Is HMgF linear or bent?

Let ρ be the departure of the H–Mg–F angle of HMgF from 180°, in radians, and model the bend as motion in a whole plane with radius ρ. In cm⁻¹,

H = −7.15∇² + V, V = 3769ρ² + 261ρ⁴.

V was fitted to CCSD(T)/def2-TZVPP energies along a relaxed scan to ρ = 0.8 (rms error 0.6 cm⁻¹), and K = 7.15 comes from the mass-weighted length of that path's inner part; the rounded numbers define H. Its levels E(n, ℓ) have n radial nodes and angular momentum ℓ. Bound γ = 1 − 4[E(0,1) − E(0,0)]/[E(1,0) − E(0,0)], which is −1 for a harmonic linear molecule and +1 for a rigidly bent one. All claims are about this model, not about experiment.

Bounds, including derived ones, are rounded outwards (lower ones down, upper ones up). Slacks come from the printed numbers.

V is lowest at 180°, with harmonic quantum 2√(7.15·3769) = 328.3. Put t = ρ². The uncertainty relation in sector ℓ is ⟨−∇²⟩⟨t⟩ ≥ (ℓ + 1)², so a line under V(t) gives a bound. V exceeds its tangent at t = b by 261(t − b)². For ℓ = 0, b = 0.04 gives −0.418 + 2√(7.15·3789.88), so E(0,0) ≥ 328.80. For ℓ = 1, b = 0.09 gives −2.114 + 4√(7.15·3815.98), so E(0,1) ≥ 658.60. For ℓ = 2, b = 0.1 gives −2.61 + 6√(7.15·3821.2), so E(0,2) ≥ 989.1.

From above, the radial function ρ^p exp(−kt) has ⟨tʲ⟩ = (p + 1)…(p + j)/(2k)ʲ and kinetic energy 2Kk(1 + ℓ²/p), or 2Kk at ℓ = 0. For ℓ = 0, p = 0 and k = 11.5 give kinetic energy 164.45000 and ⟨V⟩ = 163.86957 + 0.98677, so E(0,0) ≤ 329.3064. For ℓ = 1, p = 1 and k = 11.6 give kinetic energy 331.76000 and ⟨V⟩ = 324.91379 + 2.90948, so E(0,1) ≤ 659.5833. For ℓ = 2, p = 2 and k = 11.6 give kinetic energy 497.64000 and ⟨V⟩ = 487.37069 + 5.81897, so E(0,2) ≤ 990.8297.

Barta's bound, the least local energy Hψ/ψ of a nodeless radial function, can follow the shape of V. The function exp(−12.4573t)(1 + 0.429t)^2.2 has local energy

(329.286 + 283.452t + 40.8424t² + 100.765t³ + 48.0347t⁴)/(1 + 0.429t)²,

which dips to 329.2861 at t = 0 and 329.2858 at t = 0.092. The table gives its minimum, checked by Sturm's theorem, and each bound's slack, which is its distance to the opposite bound in the last row of the final table, relative to the zero-point energy 329.3.

ℓ | Barta's function | bound | slack | slack of the tangent | slack from above
0 | exp(−12.4573t)(1 + 0.429t)^2.2 | 329.285 | 0.0054% | 0.15% | 0.0011%
1 | ρ exp(−13.0048t)(1 + 0.273t)^5.4 | 659.549 | 0.0095% | 0.30% | 0.00090%
2 | ρ² exp(−13.1538t)(1 + 0.251t)^6.4 | 990.766 | 0.018% | 0.52% | 0.0016%

E(1,0) has a node, so Barta's bound does not reach it. Write V = −12.6324 + 3883.84ρ² + 261(ρ² − 0.22)², and replace the square of R = ρ² − 0.22 by RPR ≤ R², where P projects on N states of the oscillator in front, as Bazley and Fox do. That lowers every level and leaves a finite matrix. With Ritz values from above, in N + 1 states:

N | E(0,0) | E(0,1) | E(0,2) | E(1,0) | γ | time
1 | [328.83, 329.31] | [658.62, 659.59] | [989.3, 990.9] | [987.7, 991.9] | [−1.010, −0.986] | 8 ms
2 | [329.30265, 329.30270] | [659.58030, 659.58037] | [990.82451, 990.82455] | [989.8, 991.9] | [−1.0002, −0.9938] | 10 ms
3 | [329.30269, 329.30270] | [659.58035, 659.58037] | [990.82452, 990.82455] | [991.79524, 991.79531] | [−0.994152, −0.994151] | 10 ms

So in this model HMgF is close to the linear limit. E(1,0) − E(0,2), which is zero for an oscillator, lies in [0.97069, 0.97079]; first order in 261ρ⁴ gives 2·261·7.15/3769 = 0.990.

Gaps and ratios use the printed bounds unless stated. Intermediate decimals and uncertified values are each rounded from full precision. The verdict uses the row N = 3.